A particle in a polyiamond of 18 triangles

▲A ▼B ▲C ▼D ▲E ▼F ▲G
▼H ▲I ▼J ▲K ▼L ▲M ··
·· ▼N ▲O ▼P ▲Q ▼R ··

These equilateral triangles of side 1 are joined along their common edges. Bound the lowest eigenvalue λ₁ of the continuum −∇² with hard walls. How much must be known about the higher levels?

Bounds are rounded outwards (lower ones down, upper ones up), and the tabulated levels μ are rounded down and Ritz values up. Gaps come from the printed bounds.

The area is 9√3/2, so Faber–Krahn gives λ₁ ≥ 2.331. Along the three lattice directions, chord lengths ℓ are at most (4, 3, 3) in C, D and E; (3, 3, 3) in I, J, K, L, N, O and P; (4, 3, 2) in A and B. Each chord costs at least π²/ℓ², |∇ψ|² is 2/3 of the three squared derivatives' sum, and no triangle, listed or not, has a smaller Σ1/ℓ² than the first, so λ₁ ≥ (2π²/3)(1/16 + 1/9 + 1/9) ≥ 1.873.

Crouzeix–Raviart functions are linear on each triangle and match only at edge midpoints. Their lowest level μ obeys μu = 16u − 4s, where s sums u over the other edges of an edge's two triangles. By Collatz–Wielandt, the largest s/u for any positive u on the 21 inner edges bounds μ from below:

edge | u | s | s/u ≤
AB | 17 | 16 + 40 = 56 | 3.295
AH | 16 | 17 + 37 = 54 | 3.375
BC | 40 | 17 + 45 + 71 = 133 | 3.325
CD | 45 | 40 + 71 + 40 = 151 | 3.356
CJ | 71 | 40 + 45 + 69 + 86 = 240 | 3.381
DE | 40 | 45 + 32 + 58 = 135 | 3.375
EF | 32 | 40 + 58 + 10 = 108 | 3.375
EL | 58 | 40 + 32 + 78 + 46 = 196 | 3.380
FG | 10 | 32 | 3.200
HI | 37 | 16 + 69 + 39 = 124 | 3.352
IJ | 69 | 71 + 37 + 39 + 86 = 233 | 3.377
IN | 39 | 37 + 69 + 24 = 130 | 3.334
JK | 86 | 71 + 69 + 78 + 72 = 290 | 3.373
KL | 78 | 58 + 86 + 72 + 46 = 262 | 3.359
KP | 72 | 86 + 78 + 40 + 39 = 243 | 3.375
LM | 46 | 58 + 78 + 19 = 155 | 3.370
MR | 19 | 46 + 18 = 64 | 3.369
NO | 24 | 39 + 40 = 79 | 3.292
OP | 40 | 72 + 24 + 39 = 135 | 3.375
PQ | 39 | 72 + 40 + 18 = 130 | 3.334
QR | 18 | 19 + 39 = 58 | 3.223

So μ ≥ 16 − 4×240/71 = 176/71, from CJ. Liu's bound 1/λ₁ ≤ 1/μ + (0.1893h)² allows for what such functions miss on triangles of side h. With h = 1 it gives λ₁ ≥ 2.276. From above, take a continuous piecewise linear ψ with these values on the lattice with h = 1/2, where dots lie on the wall:

     ·   ·   ·   ·   ·   ·   ·
   ·   5   9  10   8   4   1   ·
 ·   5  12  17  17  11   ·   ·   ·
   ·   9  17  20  17   9   ·
     ·  10  16  17  13   5   ·
       ·   7  10   9   5   ·
         ·   ·   ·   ·   ·

With Σψ² = 3389 and Σψψ′ = 8491 over neighbouring pairs, λ₁ ≤ 32(10167 − 8491)/(10167 + 8491) ≤ 2.875. On finer meshes, the same two methods give:

h | edges | μ | lower | upper | gap/upper | time
1/2 | 96 | 2.651 | 2.589 | 2.868 | 9.7% | 6 ms
1/4 | 408 | 2.694 | 2.677 | 2.764 | 3.1% | 10 ms
1/8 | 1680 | 2.7095 | 2.705 | 2.734 | 1.1% | 30 ms
1/16 | 6816 | 2.71528 | 2.7142 | 2.7240 | 0.36% | 0.2 s (also bounding λ₂ to λ₅)

The finest mesh also proves λ₂ ≥ ρ = 6.12. For a normalized trial state u of energy Λ < ρ and a field σ with div σ = −Λu, let η² = ∫|σ − ∇u|². Lehmann–Goerisch gives 1/λ₁ ≤ 1/Λ + ρη²/(Λ²(ρ − Λ)).

degree | triangles | η² | lower | upper Λ | gap/upper | time
2 | 72 | 0.015 | 2.703 | 2.730 | 0.99% | 9 ms
4 | 72 | 0.00341 | 2.7149 | 2.721126 | 0.23% | 10 ms
2 | 116, graded | 0.0028 | 2.7165 | 2.72161 | 0.19% | 10 ms
4 | 160, graded | 1.7×10⁻⁵ | 2.718988 | 2.719019 | 0.0011% | 20 ms

Keep degree 4 without grading, whose lowest Ritz values are 2.7212, 6.142, 7.384 and 10.32. With n states, ρ must bound level n + 1 and exceed the n-th of these.

n | source of ρ | ρ | λ₁ ≥ | gap/2.7212
1 | two equal discs (Krahn–Szegő) | 4.66 | 2.7129 | 0.31%
1 | h = 1/2 | 5.60 | 2.7145 | 0.25%
1 | h = 1/4 | 5.98 | 2.7148 | 0.24%
1 | h = 1/16 | 6.12 | 2.7149 | 0.23%
2 | h = 1/16 | 7.34 | 2.7156 | 0.21%
4 | h = 1/16 | 12.5 | 2.7167 | 0.17%